Stability against breakup of charges (+2, −1, −1, +2, −1) of masses (2, 2, 1.5, 1, 1) in a plane

Five point charges move in a continuous plane, with H = Σ pᵢ²/2mᵢ + Σᵢ<ⱼ qᵢqⱼ/rᵢⱼ and ħ = 1. Particles 1 to 5 have charges +2, −1, −1, +2, −1 and masses 2, 2, 1.5, 1, 1. E is the bottom of the spectrum, at zero total momentum. Labels such as 12 name groups of particles. Is there a bound state, and by how much?

All bounds are rounded outwards (lower ones down, upper ones up), with T and the required −V rounded up. Percentages come from the printed numbers and, except the first trial function's, are rounded down.

By the HVZ theorem the continuum starts at the lowest breakup into two fragments. A trial energy proves binding only against lower bounds on those. A fragment with no attraction counts as 0, and a pair with attraction −g/r and ν = 1/mᵢ + 1/mⱼ has −2g²/ν. Triples are bounded below by a verified local energy (Barta) or by their pairs, and quadruples by a splitting into triples. Upper bounds come from Gaussians or from their own breakups. Rounded outwards:
12: g = 2, ν = 1, energy −8
13: g = 2, ν = 7/6, energy [−6.8572, −6.8571]
15: g = 2, ν = 1.5, energy [−5.3334, −5.3333]
24: g = 2, ν = 1.5, energy [−5.3334, −5.3333]
34: g = 2, ν = 5/3, energy −4.8
45: g = 2, ν = 2, energy −4
123: [−11.2404, −11.1950], at least 39% below its pair 12
124: [−8.0132, −8.0000], not shown to be below its pair 12
125: [−10.2109, −10.1709], at least 27% below its pair 12
134: [−6.8704, −6.8571], not shown to be below its pair 13
135: [−9.2068, −9.1686], at least 33% below its pair 13
145: [−5.3430, −5.3333], not shown to be below its pair 15
234: [−7.8448, −7.8010], at least 46% below its pair 24
245: [−7.2127, −7.1806], at least 34% below its pair 24
345: [−6.7344, −6.7031], at least 39% below its pair 34
1234: [−14.5875, −12.8000]
1235: [−11.9049, −11.3257]
1245: [−13.1191, −12.0000]
1345: [−12.0328, −10.8571]
2345: [−8.5920, −7.9798]

The breakups are:
fragments | their charges | energy
123 + 45 | 0, +1 | [−15.2404, −15.1950]
125 + 34 | 0, +1 | [−15.0109, −14.9709]
345 + 12 | 0, +1 | [−14.7344, −14.7031]
135 + 24 | 0, +1 | [−14.5402, −14.5019]
245 + 13 | 0, +1 | [−14.0699, −14.0377]
234 + 15 | 0, +1 | [−13.1782, −13.1343]
1234 + 5 | +2, −1 | [−14.5875, −12.8000]
1245 + 3 | +2, −1 | [−13.1191, −12.0000]
1235 + 4 | −1, +2 | [−11.9049, −11.3257]
1345 + 2 | +2, −1 | [−12.0328, −10.8571]
124 + 35 | +3, −2 | [−8.0132, −8.0000]
2345 + 1 | −1, +2 | [−8.5920, −7.9798]
134 + 25 | +3, −2 | [−6.8704, −6.8571]
145 + 23 | +3, −2 | [−5.3430, −5.3333]
235 + 14 | −3, +4 | 0
The lowest is 123 + 45.

A first trial function is exp(−Σ aᵢⱼrᵢⱼ²), with a₁₂ = 5.9, a₁₃ = 0.031, a₁₅ = 1.0, a₂₄ = 0.019, a₃₄ = 2.2, a₄₅ = 0.011 and the rest zero. Its kinetic energy is Σaν ≈ (5.9 × 1 + 0.031 × 7/6 + 1.0 × 1.5 + 0.019 × 1.5 + 2.2 × 5/3 + 0.011 × 2) ≈ 11.15. Each ⟨1/r⟩ is √(2π/Ω), where Ω is the pair's resistance in a network of conductances aᵢⱼ: Ω₁₂ = 0.1691, Ω₁₃ = 16.55, Ω₁₄ = 16.56, Ω₁₅ = 0.9911, Ω₂₃ = 16.61, Ω₂₄ = 16.62, Ω₂₅ = 1.159, Ω₃₄ = 0.4514, Ω₃₅ = 17.19, Ω₄₅ = 17.19. The potential energy is −2 × 6.096 − 2 × 0.6162 + 4 × 0.6160 − 2 × 2.518 + 0.6150 − 2 × 0.6149 + 2.328 − 2 × 3.731 + 0.6046 − 2 × 0.6046 ≈ −22.35. The total, about −11.20, is 27% short of −15.2404.

Sums of such Gaussians, with every aᵢⱼ locally optimized as a random search adds terms, under a growing cap on their widths, give in ball arithmetic the upper bounds U. Margins are relative, and rounded down.
Gaussians | U | margin below −15.2404 | below −15.1950 (no proof) | seconds
1 | −11.31 | −25.8% | −25.6% | 0.07
4 | −13.95 | −8.47% | −8.20% | 0.3
12 | −14.75 | −3.22% | −2.93% | 1.1
35 | −16.4811 | 8.14% | 8.46% | 2.4
100 | −16.7464 | 9.88% | 10.2% | 5.5
300 | −16.8136 | 10.3% | 10.6% | 30

U first passes −15.2404 with 35 Gaussians. The system is bound, by at least 1.57. A separate splitting of H into triples gives E ≥ −22.657, so the binding energy is at most 7.47.

In the last trial state (⟨1/r⟩ is rounded so as to raise the energy, and ⟨r⟩ is uncertified):
pairs | qᵢqⱼ | ⟨1/r⟩ | ⟨r⟩ | ⟨r⟩ of the pair alone
12 | −2 | 6.1837 | 0.352 | 0.250
13 | −2 | 4.9157 | 0.434 | 0.292
14 | +4 | 2.2003 | 0.646 | –
15 | −2 | 3.7168 | 0.541 | 0.375
23 | +1 | 3.1374 | 0.521 | –
24 | −2 | 3.5494 | 0.556 | 0.375
25 | +1 | 2.7327 | 0.598 | –
34 | −2 | 3.6556 | 0.537 | 0.417
35 | +1 | 2.5781 | 0.627 | –
45 | −2 | 3.4167 | 0.562 | 0.500
Its potential energy is thus V ≤ −33.626, and its kinetic energy is found to be T ≤ 8.7287/m₁ + 6.3005/m₂ + 4.4217/m₃ + 3.6541/m₄ + 2.6973/m₅. For other masses the same state, best dilated, gives E ≤ −V²/(4T). That proves binding if it's below each breakup whose fragments don't have opposite charges, since a 1/r tail binds any that do. For a fragment of three or more, lighter particles keep the lower bound, and ones f times as heavy at worst multiply it by f. For example:
change | T | E ≤ | those breakups ≥ | verdict
m₁ × 0.8 | 17.905 | −15.787 | −15.241 (123 + 45) | bound
m₁ × 1.25 | 15.941 | −17.732 | −18.051 (123 + 45) | undecided
m₂ × 0.8 | 17.602 | −16.059 | −15.241 (123 + 45) | bound
m₂ × 1.25 | 16.184 | −17.466 | −18.051 (123 + 45) | undecided
m₃ × 0.8 | 17.551 | −16.106 | −15.241 (123 + 45) | bound
m₃ × 1.25 | 16.225 | −17.422 | −18.051 (123 + 45) | undecided
m₄ × 0.8 | 17.728 | −15.945 | −14.796 (123 + 45) | bound
m₄ × 1.25 | 16.083 | −17.576 | −16.418 (12 + 345) | bound
m₅ × 0.8 | 17.489 | −16.163 | −15.011 (125 + 34) | bound
m₅ × 1.25 | 16.275 | −17.368 | −17.564 (125 + 34) | undecided
At the original masses it's enough that −V ≥ 32.016 > √(4 × 16.814 × 15.2404). The repulsions add up to at most 17.25 and can only raise thresholds, so they could all be 9.3% stronger.